A moment hierarchy for Cr₇Ni as a ring of 8

Sites 1…7 are Cr³⁺ (s = 3/2); site 8 is Ni²⁺ (s = 1). H = Σ J Sᵢ·Sⱼ over 8 bonds (model values, cm⁻¹):
J = 14 on 1–8, 7–8
J = 12 on 1–2, 2–3, 3–4, 4–5, 5–6, 6–7
It has 49,152 states and 2 site symmetries. Enclose its ground-state energy E₀.

Bounds are rounded outwards (lower ones down, upper ones up). Gaps and percentages come from the printed bounds.

Luttinger–Tisza. As a matrix, J + diag(μ) ⪰ 0 for μ = 22.3 on {1,7}, 24.1 on {2…6} and 38.4 on {8}. Then H + ½Σ μSᵢ² is a sum of squares, and E₀ ≥ −½Σ μ s(s+1) = −½(2×22.3×3.75 + 5×24.1×3.75 + 38.4×2) ≥ −347.97. With s² instead, unentangled states have ⟨H⟩ ≥ −204.94.

Or split H into solvable pieces and their symmetry images, and add up the minima. S(A) sums the spins on the sites A:
  12 S₂·S(1,3) ≥ −12×(3/2)×(3 + 1) = −72; likewise S₆·S(5,7)
  12 S₄·S(3,5) ≥ −12×(3/2)×(3 + 1) = −72
  14 S₈·S(1,7) ≥ −14×1×(3 + 1) = −56
So E₀ ≥ −2×72 − 72 − 56 = −272. Luttinger–Tisza's optimum would make 14 S₈·S(1,7) ≈ −77, below its minimum.

From above, couple spins of sizes a and b to c (a ⊗ b → c), step by step. In a coupled state Sᵢ acts as gᵢS(A) (projection theorem), with g = 1 at first. Joining A to B adds the energy K times the product S(A)·S(B), where K = Σ J gᵢgⱼ over the bonds between them:
  Align S(1,3) to 3: g = 1/2.
  Align S(6,8) to 5/2: g = 2/5 for s = 1 and 3/5 for s = 3/2.
  S(1,3) with S₂, 3 ⊗ 3/2 → 3/2: product (3.75 − 12 − 3.75)/2 = −6, K = 2×12×(1/2) = 12, energy −72; g scales by (12 − 6)/3.75 = 8/5 and −3/5.
  S(1,2,3) with S₅, 3/2 ⊗ 3/2 → 3: product (12 − 3.75 − 3.75)/2 = 2.25, K = 0, energy 0; g scales by 1/2 and 1/2.
  S(1,2,3,5) with S₄, 3 ⊗ 3/2 → 3/2: product (3.75 − 12 − 3.75)/2 = −6, K = 12×(2/5) + 12×(1/2) = 10.8, energy −64.8; g scales by (12 − 6)/3.75 = 8/5 and −3/5.
  S(1…5) with S₇, 3/2 ⊗ 3/2 → 3: product (12 − 3.75 − 3.75)/2 = 2.25, K = 0, energy 0; g scales by 1/2 and 1/2.
  S(1…5,7) with S(6,8), 3 ⊗ 5/2 → 1/2: product (0.75 − 12 − 8.75)/2 = −10, K = 14×(8/25)×(2/5) + 12×(2/5)×(3/5) + 12×(1/2)×(3/5) + 14×(2/5)×(1/2) = 11.072, energy −110.72.
So E₀ ≤ −72 − 64.8 − 110.72 = −247.52, with S = 1/2.

Matrix-product states of spin 1/2 keeping 10, 30 and 34 multiplets (0.7 s) certify E₀ ≤ −260.59, −260.64 and −260.64. From below, minimize ⟨H⟩ over moments that obey ⟨O†O⟩ ≥ 0 for O in a growing span of operators, and two commutator conditions that any ground state meets. Quadratics are Sᵢ·Sⱼ, Sᵢ×Sⱼ and the symmetric traceless tensors SᵢᵃSⱼᵇ (also with i = j). Gaps are relative to the best trial energy, −260.64:
  the identity and the 8 spins, which is Luttinger–Tisza with the best μ (16 moments, <0.1 s): E₀ ≥ −346.69, gap 33%
  + quadratics on the 8 bonds (94 moments, <0.1 s): E₀ ≥ −265.92, gap 2.0%
  + quadratics on 16 pairs within distance 2 (193 moments, 0.1 s): E₀ ≥ −264.00, gap 1.3%
  + quadratics on all 28 pairs (230 moments, 0.3 s): E₀ ≥ −262.38, gap 0.67%
  + ⟨[H, Sᵢ·Sⱼ×Sₖ]⟩ = 0 (230 moments, 0.3 s): E₀ ≥ −262.25, gap 0.62%
  + ⟨[O†, [H, O]]⟩ ≥ 0 (230 moments, 1 s): E₀ ≥ −261.94, gap 0.50%
  + Sᵢ(Sⱼ·Sₖ) and Sᵢ·Sⱼ×Sₖ on connected sites (550 moments, 1 s): E₀ ≥ −260.93, gap 0.11%
So −32.617 ≤ E₀/8 ≤ −32.580. Entanglement gains at least −204.94 + 260.64 = 55.7 cm⁻¹, and the enclosure's width, 0.29, is 0.52% of that.

The quadratics gain 84.31 in reaching −262.38. That bound falls to −266.83 (5% of the gain lost) without Sᵢ·Sⱼ, falls to −303.88 (49% of the gain lost) without Sᵢ×Sⱼ and falls to −262.52 (under 1% of the gain lost) without the tensors.

Uncertified mean ⟨Sᵢ·Sⱼ⟩ in the last relaxation (trial state in brackets), for 17 of the 28 pairs:
  distance 1: −2.95 (−2.95) on 2 pairs like 1–2, −1.92 (−1.92) on 2 pairs like 1–8, −2.82 (−2.82) on 2 pairs like 2–3, −2.86 (−2.86) on 2 pairs like 3–4
  distance 2: 1.99 (2.00) on 2 pairs like 1–3, 1.90 (1.90) on 1–7, 1.93 (1.94) on 2 pairs like 2–4
  distance 3: −1.84 (−1.86) on 2 pairs like 1–4
  distance 4: 1.69 (1.70) on 2 pairs like 1–5
The pieces' gap of 4.4% arises as the trial state's unrounded correlations give 12 S₂·S(1,3) ≈ −69.2 against −72, 12 S₄·S(3,5) ≈ −68.6 against −72 and 14 S₈·S(1,7) ≈ −53.6 against −56.

With ⟨H⟩ at most the trial energy, quadratics and commutators certify that in any ground state ⟨Sᵢ·Sⱼ⟩, averaged over the 2 pairs like 2–3, is in [−2.91, −2.7], below the unentangled limit −2.25. Likewise S(S+1) ≤ 1.2, so the total spin is 1/2. As no loop is frustrated, Lieb–Mattis agrees.